Certifying the spin gap of the anion of cyclobutenedione in the Hubbard model

The neutral parent is C₄H₂O₂, with the SMILES O=C1C=CC1=O. Its six heavy atoms, numbered in that order, have one π orbital each, and the six bonds are 1–2–3–4–5–6 and 2–5. The Hamiltonian is H = −t Σ hᵢⱼ + Σ εᵢnᵢ + U Σ nᵢ↑nᵢ↓, where hᵢⱼ = Σσ (c†ᵢσ cⱼσ + h.c.) hops along a bond. Here t = 1 and U = 1.5, so energies are in units of t. The site energy εᵢ is −1 on oxygens 1 and 6, and 0 elsewhere.

For seven π electrons in this finite lattice model, E(S) is the lowest energy with total spin S. Which spin lies lowest, and by how much?

Bounds are rounded outwards (lower ones down, upper ones up). Gaps and percentages come from the rounded numbers.

The Hückel levels are −2.414, −1.481, −1, 0.311, 0.414 and 2.170, so seven free electrons leave an open shell, with one in the orbital at 0.311. Atom by atom, the frontier orbital is (0.28, −0.37, −0.53, 0.53, 0.37, −0.28) at 0.311.

S | multiplets | free electrons | E(S) ≤ (numerical eigenvector)
1/2 | 210 | −9.48 | −6.493
3/2 | 84 | −8.07 | −5.585
5/2 | 6 | −4.41 | −2.914

The trial states suggest Δ = E(3/2) − E(1/2) ≈ 0.908, but a positive lower bound on Δ needs a lower bound on E(3/2) above −6.493. We minimize ⟨H⟩ over moments for which ⟨A†B⟩ is a positive semidefinite matrix, and verify the dual solution in interval arithmetic. The sector enters as ⟨A†Z⟩ = 0 for Z = Σnᵢ − 7 and the total Sᶻ − S and S⁺, which annihilate a multiplet's top state. Operators that lead to an impossible sector are set to annihilate the state. Moments are averaged over the symmetry (1↔6, 2↔5, 3↔4). Rung 0 draws A and B from 1, cᵢσ, nᵢ, nᵢ↑nᵢ↓, cᵢ↑cᵢ↓ and the spins Sᵢ, and each later rung adds a family, all together with adjoints, spin-rotated images and i ↔ j.

rung | added | moments | seconds | E(1/2) ≥ | E(3/2) ≥ | Δ ≥ | Δ ≤
0 | – | 117 and 117 | 0.2 | −7.881 | −6.552 | −0.059 | 2.296
1 | nᵢ↓cᵢ↑ on the 6 atoms | 165 and 165 | 0.3 | −6.747 | −5.668 | 0.825 | 1.162
2 | Sᶻᵢcⱼ↑ + S⁻ᵢcⱼ↓ on the 6 bonds | 329 and 329 | 0.8 | −6.595 | −5.612 | 0.881 | 1.010
3 | Sᶻᵢcₖ↑ + S⁻ᵢcₖ↓ on the 6 pairs i, k two bonds apart | 590 and 590 | 2.7 | −6.558 | −5.603 | 0.890 | 0.973
4 | c†ⱼ↓cᵢ↑cᵢ↓ on the 6 bonds | 864 and 864 | 5.3 | −6.543 | −5.598 | 0.895 | 0.958
5 | nᵢcⱼ↑ on the 6 bonds | 1180 and 1180 | 12 | −6.521 | −5.588 | 0.905 | 0.936
6 | c†ᵢσ cⱼσ′ and cᵢσ cⱼσ′ on the 6 bonds | 1284 and 1284 | 14 | −6.518 | −5.587 | 0.906 | 0.933

Rung 1 is the first to prove Δ > 0, and the last bracket is 3.0% as wide as the expected gap. For the other spins, a certified diagonalization gives E(5/2) ≥ −2.915. So the ground state is a doublet, and these bounds put every other spin at least 0.906 higher. Here the sectors are small enough for verified Cholesky factorizations of H − E. With the numerical eigenvectors they give −6.4938 ≤ E(1/2) ≤ −6.4937 and −5.5857 ≤ E(3/2) ≤ −5.5856, so 0.9080 ≤ Δ ≤ 0.9082. The differences of each rung's two lower bounds, 1.079, 0.983, 0.955, 0.945, 0.933 and 0.931 from rung 1 on, are only estimates. At rung 6, a rotation-invariant mixture with only ⟨S²⟩ ≥ 15/4 has 591 moments and gives E(3/2) ≥ −6.055, a loss of 0.468. Keeping Sᶻ = 3/2 but dropping the condition on S⁺ gives −5.587, with no loss at these digits.

Some uncertified moments at rung 6, beside the symmetry-averaged trial states', are:

moment | S = 1/2, optimum | S = 1/2, trial | S = 3/2, optimum | S = 3/2, trial
⟨Sᶻ₁⟩ | 0.048 | 0.043 | 0.255 | 0.254
⟨Sᶻ₂⟩ | 0.054 | 0.050 | 0.151 | 0.150
⟨Sᶻ₃⟩ | 0.147 | 0.157 | 0.345 | 0.345
⟨h₁₂⟩ | 1.339 | 1.358 | 0.936 | 0.938
⟨h₂₃⟩ | 1.101 | 1.138 | 0.901 | 0.901
⟨h₂₅⟩ | 0.491 | 0.433 | 0.908 | 0.909
⟨h₃₄⟩ | 0.912 | 0.883 | 0.527 | 0.526
electrons per orbital at −1.481 | 1.967 | 1.967 | 1.985 | 1.987
electrons per orbital at −1.000 | 1.935 | 1.952 | 1.006 | 1.005
electrons per orbital at 0.311 | 0.958 | 1.009 | 0.995 | 0.995
electrons per orbital at 0.414 | 0.144 | 0.073 | 1.004 | 1.004
electrons per orbital at 2.170 | 0.023 | 0.025 | 0.030 | 0.029

For other values of U the first rungs give these lower bounds on Δ.

U | E(1/2) ≤ | E(3/2) ≤ | difference | rung 1 | rung 2 | rung 3 | rung 4 | rung 5 | rung 6
1 | −7.433 | −6.385 | 1.048 | 1.013 | 1.037 | 1.040 | 1.042 | 1.047 | 1.047
2 | −5.606 | −4.815 | 0.791 | 0.643 | 0.742 | 0.759 | 0.768 | 0.787 | 0.787
4 | −2.502 | −2.012 | 0.490 | 0.032 | 0.327 | 0.379 | 0.404 | 0.463 | 0.466
8 | 2.472 | 2.736 | 0.264 | −0.576 | −0.033 | 0.049 | 0.086 | 0.188 | 0.192
16 | 11.084 | 11.197 | 0.113 | −0.933 | −0.266 | −0.170 | −0.135 | 0.009 | 0.015